7 repelling beads joined by 10 springs

Classical beads a to g move in three dimensions. Each of the springs ab, ad, bc, bf, cd, ce, de, df, ef, fg has the energy r²/2, and each of the 21 pairs of beads adds 1/r, r being their distance. Springs can cross. Enclose the lowest energy E₀.

Bounds are rounded outwards (lower ones down, upper ones up), the best c down, and energies in other dimensions up. Gaps come from the printed bounds.

For any w > 0, 1/r ≥ m(w) − wr²/2 with m = (3/2)w^(1/3), and equality at w = 1/r³. Giving each pair a weight w leaves Σ m(w) plus a quadratic form in the positions, with the matrix Ω = L − L(w), where L is the springs' graph Laplacian and L(w) that of the weights. So Ω ⪰ 0 proves E₀ ≥ Σ m(w).

Equal weights. The degrees are 2, 3, 3, 4, 3, 4, 1, and det(λ − L) = λ(λ − 3)(λ⁵ − 17λ⁴ + 107λ³ − 305λ² + 381λ − 161). Its lowest nonzero root, 0.8542, must cover the eigenvalue 7w of L(w), so w = 0.122 (rounded down) and E₀ ≥ 15.62.

Paths. There are 10, 9, 2 pairs at graph distances D = 1, 2, 3. Try w = c/D³. By Cauchy–Schwarz a pair's r² is at most D times the sum of r² along a shortest path, so it loads each spring there by c/D², shared equally among such paths. The eight heaviest loads, divided by c, are
fg: 1 + 3/4 + 2/9 = 1.9722
bf: 1 + (8/3)/4 + (5/6)/9 = 1.7593
ad: 1 + (7/3)/4 + (1/2)/9 = 1.6389
df: 1 + (13/6)/4 + (5/6)/9 = 1.6343
ef: 1 + (11/6)/4 + (1/3)/9 = 1.4954
bc: 1 + (5/3)/4 + (1/3)/9 = 1.4537
ab: 1 + (4/3)/4 + (1/2)/9 = 1.3889
cd: 1 + (7/6)/4 + (1/3)/9 = 1.3287
Loads up to 1 keep Ω ⪰ 0, so c ≈ 0.5070. The unrounded c gives m ≈ 1.1961, 0.5981, 0.3987 and E₀ ≥ 18.14. Testing Ω directly allows c = 0.6114, for 19.30.

Free weights. E is convex in the Gram matrix of the beads, so its minimum in 6 dimensions is easy to find, and its unrounded distances give the best w, here rounded down.
pairs | D | r | w | m
ab | 1 | 1.150 | 0.656 | 1.30334
ad | 1 | 1.234 | 0.532 | 1.21543
bc | 1 | 1.196 | 0.584 | 1.25380
bf | 1 | 1.319 | 0.435 | 1.13655
cd | 1 | 1.089 | 0.774 | 1.37723
ce | 1 | 1.085 | 0.782 | 1.38195
de | 1 | 1.047 | 0.872 | 1.43306
df | 1 | 1.203 | 0.574 | 1.24660
ef | 1 | 1.170 | 0.624 | 1.28180
fg | 1 | 1.305 | 0.449 | 1.14861
ac | 2 | 1.710 | 0.2 | 0.87721
ae | 2 | 2.209 | 0.0928 | 0.67911
af | 2 | 1.934 | 0.138 | 0.77515
bd | 2 | 1.274 | 0.483 | 1.17690
be | 2 | 1.751 | 0.186 | 0.85624
bg | 2 | 2.438 | 0.0689 | 0.61494
cf | 2 | 1.606 | 0.241 | 0.93346
dg | 2 | 2.450 | 0.068 | 0.61225
eg | 2 | 2.245 | 0.0883 | 0.66795
ag | 3 | 3.055 | 0.035 | 0.49066
cg | 3 | 2.868 | 0.0423 | 0.52264
Ω has the diagonal 0.346, 0.587, 0.377, 0.697, 0.355, 1.539, 0.249, and exact elimination finds only the positive pivots 0.346, 0.245, 0.07, 0.01, 0.005, 0.004. So E₀ ≥ 20.9848. Weights of 14 digits (<0.01 s) give 20.991532, and with the best of 150 descents in 3D,
20.991532 ≤ E₀ ≤ 20.991533.

Relative to the upper bound, the gap is 26% with equal weights, 14% with paths, 8.1% with the best c and under 0.0001% with free weights. The relaxed optimum spans 3 dimensions (numerically), with Σx² = 6.20, 2.54, 0.886 along its principal axes. The best energies found in 1D (26.2609) and in 2D (21.5301) obey the same bound.